The C2–N3 π bond order in nitrosoethylene from energy bounds alone

Nitrosoethylene, C₂H₃NO, is the planar all-trans zigzag CH₂–CH–N–O, numbered 1 to 4 in that order. Its chain bonds lie in the yz plane at ±30° to +y, with the even atoms towards +z, and all its angles are 120°. It has C1–C2 = 1.34, C2–N3 = 1.41, N3–O4 = 1.21 and C–H = 1.09 Å. Ĥ is the Coulomb Hamiltonian of 4 π electrons (26 more are frozen) in 4 orbitals: π₁² π₂² of Hartree–Fock (RHF) in cc-pVDZ, and the 2 virtual π combinations closest to the STO-3G space. Its rounded integrals define a finite-basis problem, not the continuum one. Energies are in mEh, with totals counted from E(RHF) = −206.691 Eh. The Fock levels are π₁ −595 (46% on O4), π₂ −405, π₃ 125 (35% on N3) and π₄ 314 (42% on C2). Percentages are uncertified weights of orbitals on atoms and, below, of vectors in excitations i → a of the RHF determinant (only the largest are listed).

ψ is the lowest of 20 ¹A′ states (in Cs), and A is the C2–N3 π bond order, ½(u†v + v†u) summed over spin, for their atomic p_x orbitals u and v. Operators are projected on these states. Atomic orbitals are the valence STO-3G functions, projected on the active orbitals and Löwdin-orthogonalized. Enclose ⟨A⟩ in ψ from the concavity of the lowest energy of Ĥ + λA, using a sharp floor under the second level and these trial states, found anew at each λ in fixed orbitals: Ritz vectors in the Hartree–Fock determinant's Krylov spaces. Bounds are rounded outwards. Widths are taken from the printed bounds; other table entries, intermediate steps and diagnostics use unrounded values.

As exceptions, the worked example's bounds on ⟨A⟩, its δ, each λ* and ratios quoted in the text come from the printed numbers. The Ritz bound U is rounded up, and Temple's L down.

Shell by shell, RHF gives 2×0.1990 (π₁) − 2×0.0343 (π₂) ≈ 0.329. A's spectrum lies between A₋ = −1 and A₊ = 1. With ψ as a trial state, the lowest ¹A′ level of Ĥ + λ(A − 0.33) obeys E₀(λ) ≤ E₀(0) + λ(⟨A⟩ − 0.33). So ⟨A⟩ is enclosed by a Ritz bound U ≥ E₀(0) and Temple's L = E − σ²/(β − E) ≤ E₀(±λ), where E and σ are a trial state's mean energy and spread. β is the second level (at λ = 0, 32% π₂ → π₃) rounded down, and is proved by an untimed Cholesky factorization after lifting the lowest state. λ is in mEh.

Krylov 4 (4 functions) has U = −66.893. At λ = 50, L = −69.6199 − 15.048²/(268 + 69.6199) ≈ −70.291, so ⟨A⟩ ≥ 0.33 + (−70.291 + 66.893)/50 ≈ 0.262. At λ = −20, L = −66.5887 − 15.658²/(259 + 66.5887) ≈ −67.342, so ⟨A⟩ ≤ 0.33 + (−66.893 + 67.342)/20 ≈ 0.353.
λ | E | σ | β | L | ⟨A⟩
−100 | −69.895 | 25.0 | 248 | −71.864 | ≤ 0.380
−50 | −66.974 | 18.3 | 255 | −68.018 | ≤ 0.353
−20 | −66.589 | 15.7 | 259 | −67.342 | ≤ 0.353
−10 | −66.685 | 15.1 | 260 | −67.382 | ≤ 0.379
−5 | −66.776 | 14.9 | 261 | −67.449 | ≤ 0.442
0 | −66.894 | 14.7 | 262 | −67.549 | –
10 | −67.214 | 14.4 | 263 | −67.846 | ≥ 0.234
20 | −67.647 | 14.4 | 264 | −68.270 | ≥ 0.261
50 | −69.620 | 15.0 | 268 | −70.291 | ≥ 0.262
100 | −75.176 | 17.8 | 274 | −76.085 | ≥ 0.238
200 | −94.650 | 23.8 | 280 | −96.164 | ≥ 0.183

Summed over excited states, the uncertified curvature −E₀″(0) is χ = 2×0.389²/329 (32% π₂ → π₃) + 2×0.121²/603 (37% π₁ → π₃) + 2×0.183²/759 (29% π₁ π₂ → π₃²) + 2×0.149²/837 (21% π₁ π₂ → π₃ π₄) + … ≈ 0.00119. If the uncertainty δ = U − L(0) = 0.656 and χ stayed constant, ±λ would give a width of 2δ/λ + χλ, which is least, 0.079, at λ* = √(1.312/0.00119) ≈ 33. Of the actual 0.091, rounding aside, about 46% comes from curvature, 35% from the errors of L and the rest from the error of U. Upper bounds E cannot replace L: doing so at λ = ±1 would claim [0.30298, 0.30410], and miss the true 0.30484.

For each trial space, trying round λ in a range set by λ*, the excitation gap and A's spread, and with the width in units of 0.0246, the distance from RHF's 0.3294 to the uncertified true 0.3048:
trial | dimension | ms each | δ | λ* | best λ tried | lower | upper | width
RHF | 1 | <0.1 | 200 | 580 | ±200 | −0.8 | A₊ | 73
Krylov 2 | 2 | 0.1 | 18 | 170 | ±200 | 0.08 | 0.54 | 19
Krylov 4 | 4 | 0.3 | 0.66 | 33 | 50, −20 | 0.262 | 0.353 | 3.7
Krylov 6 | 6 | 0.4 | 0.021 | 5.9 | ±5 | 0.297 | 0.313 | 0.65
Krylov 8 | 8 | 0.5 | 5.6×10⁻⁵ | 0.31 | ±0.2 | 0.30443 | 0.30525 | 0.033

From Krylov 4 to Krylov 8, δ shrinks 12000-fold and the width 110-fold. The RHF value, 0.329433, is first excluded by Krylov 6, and Krylov 8 proves that correlation in this space lowers ⟨A⟩ by 0.02418 to 0.02501. Of the uncertified shift, −0.0246, changes of occupation (chiefly π₁ −0.087, π₂ −0.090, π₃ +0.119 and π₄ +0.058) supply −0.0150. The other −0.0096 is off-diagonal, A_pq times the density matrix, with its largest terms from π₂–π₃ (2×0.187×(−0.0550) ≈ −0.021), π₁–π₂ (2×0.204×0.0257 ≈ 0.010) and π₁–π₃ (2×0.169×0.0247 ≈ 0.0083).

Varying N3–O4, with new orbitals but λ kept near its best value above, Krylov 8 gives:
N3–O4 | RHF value | β − U | δ | λ | lower | upper
1.10 Å | 0.292 | 381 | 0.00011 | ±0.5 | 0.27130 | 0.27226
1.21 Å | 0.329 | 329 | 5.6×10⁻⁵ | ±0.2 | 0.30443 | 0.30525
1.30 Å | 0.361 | 291 | 0.00025 | ±0.5 | 0.3311 | 0.3328
1.50 Å | 0.439 | 245 | 0.0020 | ±2 | 0.3869 | 0.3920

So ⟨A⟩ rises at each step from 1.10 Å to 1.50 Å.